Temple and Schur bounds for Cu₄Cr as a centred tetrahedron

Sites 1, 2, 3, 5 are Cu²⁺ (s = 1/2); site 4 is Cr³⁺ (s = 3/2). H = Σ J Sᵢ·Sⱼ over 10 bonds (model values, cm⁻¹):
J = 100 on 1–2, 2–3
J = 70 on 1–3
J = 40 on 1–5, 2–5, 3–5
J = 20 on 4–5
J = −10 on 1–4, 2–4, 3–4
Bound E(S), the lowest energy of total spin S, and find the ground state's spin.

Bounds are rounded outwards (lower ones down, upper ones up), and the terms of Schur's sum are rounded up. Errors and differences come from the printed numbers.

With S(…) summing spins, H is H₀ = 70 S₁·S₃ + 100 S(1,3)·S₂ − 10 S(1,2,3)·S₄ + 20 S(1,2,3,4)·S₅ plus V = 20 S₁·S₅ + 20 S₂·S₅ + 20 S₃·S₅. If S(1,3), S(1,2,3) and S(1,2,3,4) have spins a, b and c, H₀ has Kambe's levels ε = −15 a(a+1) + 55 b(b+1) − 15 c(c+1) + 10 S(S+1) − 78.75. Piece by piece,
  20 S₅·S(1,2,3) ≥ −20×(1/2)×(3/2 + 1) = −25
So V ≥ −25.

By Weyl, a sector's nth level is at least its nth ε − 25; ρ is this bound for n = 2. Its first Kambe state has ⟨H⟩ = η ≥ E, where each bond of V adds J × projection factors × the dot product of the groups it joins. V's squared elements w to other states follow from 6j symbols, and only nonzero ones are listed. Temple gives E ≥ η − Σw/(ρ − η) if η < ρ. The Schur complement gives E ≥ L if L < ρ and Σ w/(ε − 25 − L) ≤ η − L.

S = 3/2, 6 multiplets: (a, b, c) = (1, 1/2, 2) at ε = −120, (0, 1/2, 2) at −90, (1, 1/2, 1) at −60, (0, 1/2, 1) at −30, …
  η = −120 + 20×(1/6)×(−3/2) + 20×(−1/12)×(−3/2) + 20×(1/6)×(−3/2) = −127.5, and ρ = −115.
  To (1, 1/2, 1) at −60: w = (2×20 − 20 + 2×20)²×5/192 = 93.75
  Temple: E ≥ −127.5 − 93.75/12.5 ≥ −135.00.
  Schur: L = −129.61 works, as 93.75/44.61 ≤ 2.102 ≤ 2.11.

S = 1/2, 4 multiplets: (a, b, c) = (1, 1/2, 1) at ε = −90, (0, 1/2, 1) at −60, (1, 3/2, 1) at 75, (1, 3/2, 0) at 105.
  η = −90 + 20×(−1/6)×(−1) + 20×(1/12)×(−1) + 20×(−1/6)×(−1) = −85, and ρ = −85.
  Every w vanishes, so E = η.

S = 5/2, 4 multiplets: (a, b, c) = (1, 1/2, 2) at ε = −70, (0, 1/2, 2) at −40, (1, 3/2, 3) at 5, (1, 3/2, 2) at 95.
  η = −70 + 20×(1/6) + 20×(−1/12) + 20×(1/6) = −65, and ρ = −65.
  Every w vanishes, so E = η.

Diagonalization certifies −128.91165 ≤ E(3/2) ≤ −128.91164. Errors from that upper end, relative to η − E ≈ −127.5 + 128.91164 = 1.41164, with Schur and Ritz keeping the lowest Kambe states exactly:
  Weyl: ≥ −145 (1140%)
  Temple: ≥ −135.00 (431%)
  1 to 2 states: ≥ −129.61 (49%), ≤ −127.5 (100%)
  3 states: ≥ −128.91165 (<0.01%), ≤ −128.91164 (<0.01%)
Second-order perturbation theory, −127.5 − 93.75/60 ≈ −129.06, is too low by 11% of η − E.

For other spins Weyl gives E(7/2) ≥ 50 from (1, 3/2, 3). So S = 3/2 is lowest, by between −85 + 128.91164 = 43.91164 and −85 + 128.91165 = 43.91165 cm⁻¹.